Error bounds on the quadrupole moment Θ_xx of ketene

Ketene, H₂CCO, is planar (yz), with C–C′–O in that order along the twofold axis z. It has C–H = 1.09 Å, C–C′ = 1.32 Å, C′–O = 1.16 Å and ∠HCC′ = 120°. Ĥ is the Coulomb Hamiltonian of 16 electrons (6 more are frozen) in 11 orbitals: 4a₁² 5a₁² 6a₁² 7a₁² 1b₂² 1b₁² 2b₂² 2b₁² of Hartree–Fock (RHF) in cc-pVDZ, and the lowest 3 of the 6 virtual combinations closest to the STO-3G space. Its rounded integrals define a finite-basis problem, not the continuum one. Energies are in mEh, with totals counted from E(RHF) = −151.740 Eh. The Fock levels are 4a₁ −1478 (66% on O), 5a₁ −1047 (45% on C), 6a₁ −758 (69% on O), 7a₁ −676 (40% on C), 1b₂ −649 (29% on C), 1b₁ −641 (64% on O), 2b₂ −556 (43% on O), 2b₁ −360 (64% on C), 3b₂ 207 (61% on C′), 3b₁ 313 (54% on C′) and 8a₁ 547. Percentages are uncertified weights of orbitals on sets of like atoms and, below, of vectors in excitations i → a of the RHF determinant (only the largest are listed).

ψ is the lowest of 2377 ¹A₁ states (in C₂v), and A is the quadrupole moment Θ_xx, ½Σq(3x² − r²) over all charges q, about the centre of nuclear charge (in ea₀²). Operators are projected on these states. Enclose ⟨A⟩ in ψ from the means E, a and standard deviations σ, Δ of Ĥ, A in trial states φ: the normalized Møller–Plesset wavefunctions through a given order. A sharp floor under the second level may be used. Bounds are rounded outwards. Widths are taken from the printed bounds; other table entries, intermediate steps and diagnostics use unrounded values.

As an exception, ratios quoted in the text come from the printed numbers. Bounds on sin θ are rounded up, and the worst-case cos θ down.

The one-electron matrix of A has the rounded eigenvalues −1.23, 0.14, 0.73, 1, 1.33, 2.14, 2.21, 3.14, 4.47, 5.55, 6.47, and the nuclei and frozen electrons add −42.01. Filling the unrounded ones from either end with 8 pairs gives A₋ = −23.1 ≤ A ≤ A₊ = 10.7. Shell by shell, RHF gives −42.008 (nuclei and frozen electrons) + 2×1.666 (4a₁) + 2×1.552 (5a₁) + 2×3.973 (6a₁) + 2×4.156 (7a₁) + 2×3.293 (1b₂) + 2×0.886 (1b₁) + 2×3.999 (2b₂) + 2×0.697 (2b₁) ≈ −1.56. The determinant's Δ² = 2×1.80² (1b₂ → 3b₂) + 2×1.49² (6a₁ → 8a₁) + 2×1.34² (1b₁ → 3b₁) + 2×1.27² (7a₁ → 8a₁) + 2×0.663² (2b₁ → 3b₁) + … ≈ 4.37², and its σ² = 377² is 10% 1b₂ 1b₁ → 3b₂ 3b₁, 9.0% 2b₁² → 3b₁² and 8.4% 5a₁ 2b₁ → 3b₁ 8a₁. The second ¹A₁ level (46% 2b₁ → 3b₁), rounded down, is β = 291. A verified Cholesky factorization of Ĥ − β plus a rank-one term proves that only ψ lies below it (this step needs the whole matrix, and is not timed below).

Write ψ = φ cos θ + χ sin θ, with χ ⊥ φ. Any admixture of levels above β adds to the spread of φ's energy, so (Temple, Eckart) tan θ ≤ σ/(β − E), which for order 1 is 161.8/(291 + 77.8): at worst, sin θ = 0.402 and cos θ = 0.9156. If B ⪰ 0 has mean b in φ, Cauchy–Schwarz gives ⟨B⟩ ≥ ⟨ψ|B|φ⟩²/b ≥ (b cos θ − Δ sin θ)²/b for a positive bracket (Weinhold). Here a = −1.57 and Δ = 4.001. For B = A + 23.1 the bracket is 21.53×0.9156 − 4.001×0.402 = 18.10, so ⟨A⟩ ≥ −23.1 + 18.10²/21.53 ≈ −7.9. For B = 10.7 − A the bracket is 12.27×0.9156 − 4.001×0.402 = 9.63, so ⟨A⟩ ≤ 10.7 − 9.63²/12.27 ≈ 3.2.

The same steps for each trial state, with the milliseconds taken to find it, give:
φ | dimension | ms | E | σ | a | Δ | sin θ ≤ | lower | upper
RHF | 1 | <0.1 | 0.0 | 377 | −1.56 | 4.37 | 0.792 | −18.8 | 9.4
order 1 | 97 | 6 | −77.8 | 162 | −1.57 | 4.00 | 0.402 | −7.9 | 3.2
order 2 | 1281 | 11 | −87.2 | 94.0 | −1.75 | 3.96 | 0.242 | −4.9 | 0.8
order 3 | 2377 | 17 | −89.0 | 66.9 | −1.73 | 3.93 | 0.174 | −3.7 | 0.0
order 4 | 2377 | 25 | −89.6 | 50.0 | −1.76 | 3.93 | 0.131 | −3.2 | −0.5
order 6 | 2377 | 38 | −89.9 | 30.9 | −1.76 | 3.93 | 0.0810 | −2.6 | −1.0
order 8 | 2377 | 51 | −90.0 | 20.1 | −1.76 | 3.92 | 0.0527 | −2.23 | −1.31

Every interval contains the RHF value, −1.561, so the direction of the correlation shift is not decided. ⟨A⟩ is negative, as order 4 is the first to prove. The width at order 8 is 4.8 times 0.193, the distance from RHF's −1.561 to the uncertified true −1.754.

Diagonalization (uncertified) gives E₀ = −90.10 and ⟨A⟩ = −1.754, and locates the slack. For some of the trial states, the table compares the bound on sin θ that an exact E₀ would allow with the true value, and then shows what the error χ is made of and how much it changes ⟨A⟩:
φ | E − E₀ | Eckart's √((E − E₀)/(β − E₀)) | true sin θ | χ | unsigned cosine of χ and (A − a)φ | linear term, sin 2θ ⟨χ, Aφ⟩ | ⟨A⟩ − a
order 1 | 12 | 0.18 | 0.099 | 40% doubles | 0.26 | −0.21 | −0.19
order 2 | 2.9 | 0.088 | 0.044 | 51% doubles | 0.012 | −0.0044 | −0.0027
order 3 | 1.1 | 0.053 | 0.022 | 34% doubles | 0.12 | −0.021 | −0.021
order 4 | 0.49 | 0.037 | 0.014 | 31% doubles | 0.10 | 0.011 | 0.010
order 6 | 0.16 | 0.021 | 0.0060 | 26% triples | 0.13 | 0.0060 | 0.0059

At order 2, the bound on sin θ is 5.5 times the truth: it allows for an error only 381 above E₀, while the root-mean-square excitation is 2130. For order 2, (A − a)φ is 93% singles and χ mainly doubles, and taking the two as parallel overstates the linear term 83-fold.

With order 8's sin θ ≤ 0.0527, other observables are bounded too:
observable | range | RHF | a | Δ | lower | upper
kinetic energy, ½Σp² over the 16 active electrons (in Eh) | [25.8, 39.4] | 28.96 | 29.00 | 1.68 | 28.81 | 29.21
electron repulsion, Σ1/r_ij over pairs of the 16 active electrons (in Eh) | [43.1, 57.6] | 46.26 | 46.11 | 1.25 | 45.96 | 46.28

Varying C–C′, with new orbitals, order 8 gives:
C–C′ | β − E | σ | sin θ ≤ | range | a | Δ | lower | upper
1.10 Å | 411 | 3.52 | 0.00857 | [−16.2, 16.4] | −1.30 | 3.73 | −1.37 | −1.23
1.32 Å | 381 | 20.1 | 0.0527 | [−23.1, 10.7] | −1.76 | 3.92 | −2.23 | −1.31
1.50 Å | 324 | 35.8 | 0.110 | [−27.6, 9] | −2.2 | 3.90 | −3.4 | −1.1
1.80 Å | 214 | 55.3 | 0.251 | [−32.2, 9.9] | −2.6 | 4.34 | −6.6 | 0.2
2.10 Å | 138 | 41.9 | 0.292 | [−36.2, 12] | −2.7 | 4.98 | −8.3 | 1.2